Quantum Max Cut on a graph with 7 vertices and 10 edges

On 7 qubits, hᵢⱼ = (1 − SWAPᵢⱼ)/2 projects on a singlet. Bound the top eigenvalue λ of Σ hᵢⱼ over the 10 edges 1–2, 2–3, 2–6, 3–4, 3–6, 4–5, 4–6, 4–7, 5–6, 6–7.

Bounds are rounded outwards (lower ones down, upper ones up). Percentages come from the printed bounds, and the share of λ that the matching achieves is rounded down.

Any state's score bounds λ from below. A maximum cut, {1,3,5,7} | {2,4,6}, misses 2–6, 4–6, and scores 8/2 as a product state. Singlets on the matching 2–3, 4–7, 5–6 leave 1/4 on the other edges, and score 3 + 7/4 = 4.75.

From above, a star of d edges has Σh ≤ (d+1)/2, so the positive parts of 2⟨h⟩ − 1 form a fractional matching. Its dual, yᵢ + yⱼ ≥ 1 with y = 1 on {2,4,6} (0 elsewhere), gives λ ≤ (10 + 3)/2 = 6.5.

Squares of Hermitian operators are nonnegative, and expand by h² = h and {hᵢⱼ, hᵢₖ} = (hᵢⱼ + hᵢₖ − hⱼₖ)/2.
  (4 − 3h₁₂ − 2h₂₃ − h₂₆)² = 16 − 10.5h₁₂ − 8h₂₃ − 4.5h₂₆ − 3h₁₃ − 1.5h₁₆ − h₃₆, weight 17
  (2 − (h₃₄ + h₄₅ + h₄₆ + h₄₇))² = 4 − 1.5(h₃₄ + h₄₅ + h₄₆ + h₄₇) − 0.5(h₃₅ + h₃₆ + h₃₇ + h₅₆ + h₅₇ + h₆₇), weight 120
  (4 − (h₂₆ + h₃₆) − 2(h₅₆ + h₆₇))² = 16 − 4.5(h₂₆ + h₃₆) − 8(h₅₆ + h₆₇) − 0.5h₂₃ − (h₂₅ + h₂₇ + h₃₅ + h₃₇) − 2h₅₇, weight 15
  (3 − 2(h₂₃ + h₂₆ + h₃₆))² = 9 − 6(h₂₃ + h₂₆ + h₃₆), weight 6
The weighted sum is ≥ 0, with constant 17×16 + 120×4 + 15×16 + 6×9 = 1046. Dropping non-edges, each coefficient of −h should reach 180:
  1–2: 17×10.5 = 178.5, short by 1.5
  2–3: 17×8 + 15×0.5 + 6×6 = 179.5, short by 0.5
  2–6: 17×4.5 + 15×4.5 + 6×6 = 180
  3–4: 120×1.5 = 180
  3–6: 17×1 + 120×0.5 + 15×4.5 + 6×6 = 180.5
  4–5, 4–7: 120×1.5 = 180
  4–6: 120×1.5 = 180
  5–6, 6–7: 120×0.5 + 15×8 = 180
Since h ≤ 1, λ ≤ (1046 + 2)/180 < 5.8223.

Diagonalization certifies 5.59707 ≤ λ ≤ 5.59708. Measured from the lower end, the stars are 16% off and these squares 4.0%. At level k of a hierarchy, a semidefinite program finds the best sum of squares of degree-k polynomials in Paulis or swaps:
  Pauli level 1 (16 moments): λ ≤ 7.3569, 31% off
  swap level 1 (81 moments): λ ≤ 5.6261, 0.52% off
  Pauli level 2 (81 moments): λ ≤ 5.6018, 0.085% off
  swap level 2 (141 moments, 0.9 s): λ ≤ 5.59708, <0.001% off

Uncertified ⟨h⟩ at swap level 1 (in brackets, the top eigenstate), for one edge of each symmetry class: 0.91 (0.94) on 1–2, 0.46 (0.41) on 2–3, 0.35 (0.32) on 2–6, 0.66 (0.66) on 3–4, 0.51 (0.55) on 3–6, 0.65 (0.66) on 4–5, 0.03 (0.02) on 4–6, 0.70 (0.69) on 5–6.

Total spin 7/2 scores 0. For each lower total spin S, the top eigenvalue, and its bound from swap level 1 with ⟨hS²⟩ = S(S+1)⟨h⟩ imposed:
  S = 5/2, irrep [6,1], dimension 7 − 1 = 6: 3.029; bound 3.030
  S = 3/2, irrep [5,2], dimension 21 − 7 = 14: 4.715; bound 4.766
  S = 1/2, irrep [4,3], dimension 35 − 21 = 14: 5.597; bound 5.614
Only S = 1/2 has a bound reaching λ.

By the printed squares alone, the matching achieves 4.75/5.8223 ≥ 81.5% of λ.